Moment hierarchy for a Kitaev–Heisenberg-type model on the simplex-decorated square-octagon lattice, K = (−1, −1, −1, −1), J = −0.1

Spins 1/2 with Pauli matrices σ = (X, Y, Z) sit on the infinite square-octagon lattice with every site replaced by a fully connected group of sites, one for each of its bonds. Its 2D cell has 24 sites (A1 to A8, B1 to B16), and A4(1,0) is A4 shifted by (1,0) cells. Each cell's 36 bonds form four symmetry classes:
class 1, K₁ = −1: x-bonds A1–B1, A2–B2, A3–B6, A4–B8, A5–B15, A6–B10, A7–B9, A8–B16; y-bonds A1–B13, A2–B3, A3–B4, A4–B7, A5–B5, A6–B12, A7–B11, A8–B14 (making three-site paths)
class 2, K₂ = −1: z-bonds B1–B13, B2–B3, B4–B6, B5–B15, B7–B8, B9–B11, B10–B12, B14–B16 (making dimers)
class 3, K₃ = −1: x-bonds B3–B5, B4–B7, B11–B12, B13–B14; y-bonds B1–B2, B6–B9, B8–B10, B15–B16 (making dimers)
class 4, K₄ = −1: z-bonds A1–A3, A2–A4(1,0), A5–A6(1,1), A7–A8(0,−1) (making dimers)
H = Σ K σᵞᵢσᵞⱼ + J Σ σᵢ·σⱼ counts each bond once, with J = −0.1. Here γ is the bond's own axis. Bound the ground-state energy per site, e.

Bounds and proved ranges are rounded outwards (lower ends down, upper ends up). Gaps and percentages come from the printed numbers.

Let k₁, k₂, k₃, k₄ be the means of ⟨σᵞσᵞ⟩ over each class and c₁, c₂, c₃, c₄ those of ⟨σ·σ⟩ over each class. Then e = −(2/3)k₁ − (1/3)k₂ − (1/3)k₃ − (1/6)k₄ − (1/15)c₁ − (1/30)c₂ − (1/30)c₃ − (1/60)c₄. A symmetry that permutes the bonds' axes permutes X, Y and Z with them, by a rotation that includes time reversal if the permutation is odd. One bond is diagonal in Bell states, with levels 1.3, 0.9, −1.1, −1.1. Term by term, e ≥ −(3/2) × 1.1 = −1.6500.

Any state bounds e from above. These repeat a unit along the given cell vectors, perhaps with commuting or disjoint gates on top, so that interval arithmetic can evaluate them on the infinite lattice.
optimized unit | repeated by | e ≤
24 unentangled spins | (1,0) (0,1) | −0.65 + 10⁻⁶
24 spins with 36 commuting gates exp(−iθSᶻSᶻ), one a bond, in local axes | (1,0) (0,1) | −0.8359
two 12-site clusters | (1,0) (0,1) | −0.8498
two 12-site clusters joined by four 4-site gates | (1,0) (0,1) | −0.8524

The matrix ⟨P†Q⟩ over any list of operators is positive semidefinite in every state. A ground state averaged over symmetries keeps its energy, so entries can be equated under translations and 16 point operations, and many vanish or coincide by spin symmetries and time reversal. Optimizing over the remaining entries, or moments, is a semidefinite program, whose dual certificate is verified in interval arithmetic. Lists are centred on A1 and B1, with 1 included, and reach is the sum of an operator's sites' distances from the centre, in bonds. For example, with A1, B1, B13, A3 as sites 0 to 3, the matrix's real part includes
P \ Q | X₀ | X₁ | X₂ | iZ₀Y₂ | iZ₀Y₃
X₀ | 1 | k₁ | ⟨X₀X₂⟩ | k₁ | ⟨Y₀Y₃⟩
X₁ | k₁ | 1 | ⟨X₁X₂⟩ | 0 | 0
X₂ | ⟨X₀X₂⟩ | ⟨X₁X₂⟩ | 1 | −⟨Z₀Z₂⟩ | 0
iZ₀Y₂ | k₁ | 0 | −⟨Z₀Z₂⟩ | 1 | ⟨Y₂Y₃⟩
iZ₀Y₃ | ⟨Y₀Y₃⟩ | 0 | 0 | ⟨Y₂Y₃⟩ | 1

rung | operators added (how many at each centre) | moments | e ≥ | relative gap to −0.8524 | seconds
1 | X, Y, Z to reach 1 (12+12); H's own bond strings to reach 1 (9+9) | 19 | −0.9840 | 15% | <0.1
2 | X, Y, Z to reach 3 (42+42); H's own bond strings to reach 4 (27+27) | 287 | −0.9823 | 15% | <0.1
3 | other Pauli strings on bonds to reach 4 (54+54) | 529 | −0.9603 | 13% | 0.1
4 | products of spins two steps apart to reach 2 (54+54) | 970 | −0.9374 | 10% | 0.4
5 | three-spin products to reach 2 (81+81) | 1159 | −0.9250 | 8.5% | 0.8
6 | H's own bond strings to reach 6 (51+51); other Pauli strings on bonds to reach 6 (102+102); products of spins two steps apart to reach 3 (72+72); three-spin products to reach 4 (243+243) | 4272 | −0.8927 | 4.7% | 16
Three-spin products live on connected triples.

Starting from rung 5's −0.9250, each group of operators is either dropped or extended by one shell, and the extensions' gains were used to choose rung 6:
operators | e ≥ if dropped | next reach (how many) | moments | e ≥ if extended
X, Y, Z | −0.9257 | 4 (66+63) | 1800 | −0.9249
H's own bond strings | −0.9255 | 5 (45+45) | 1591 | −0.9013
other Pauli strings on bonds | −0.9263 | 5 (90+90) | 1734 | −0.9020
products of spins two steps apart | −0.9259 | 3 (72+72) | 1474 | −0.9248
three-spin products | −0.9374 | 3 (189+189) | 1516 | −0.9006
Dropping three-spin products costs most, 0.0124 or 17% of that rung's gap. Of the extensions that were run, that of three-spin products gains most, 0.0244 or 34% of that rung's gap. Adding other Pauli strings on bonds gained 0.022 at first, but only 0.0013 of that is lost by dropping them now.

Rung 6 raises the −1.6500 found by hand to −0.8927, with a separate certificate that isn't printed. So −0.8927 ≤ e ≤ −0.8524, which is 0.2024 to 0.2427 below the unentangled state's −0.65. Minimizing and maximizing a mean under rung 5 and e ≤ −0.8524 bounds it too.
symmetry-averaged mean | rung 6, uncertified | best trial state | proved range
k₁ | 0.498 | 0.380 | 0.211 to 0.678
k₂ | 0.498 | 0.667 | 0.039 to 0.866
k₃ | 0.581 | 0.444 | not run
k₄ | 0.581 | 0.708 | not run
c₁ | 0.654 | 0.815 | not run
c₂ | 0.654 | 0.527 | not run
c₃ | 0.769 | 0.807 | not run
c₄ | 0.771 | 0.730 | ≥ −0.493

At other values of J, rung 5 and a state with commuting gates, its repeating unit and angles chosen afresh for each row, give these bounds, beside some of the rung's uncertified means:
J | e ≥ | e ≤ | relative gap | c₁ | c₂ | c₃ | c₄
−0.7 | −1.6785 | −1.6422 | 2.2% | 0.92 | 0.92 | 0.93 | 0.93
−0.5 | −1.4062 | −1.3608 | 3.3% | 0.88 | 0.88 | 0.90 | 0.90
−0.3 | −1.1495 | −1.0904 | 5.4% | 0.80 | 0.80 | 0.85 | 0.85
0.1 | −0.7603 | −0.6930 | 9.7% | 0.33 | 0.33 | 0.55 | 0.55
0.3 | −0.6993 | −0.6858 | 2.0% | −0.05 | −0.05 | 0.12 | 0.12
0.7 | −0.9099 | −0.8824 | 3.1% | −0.56 | −0.54 | −1.32 | −1.31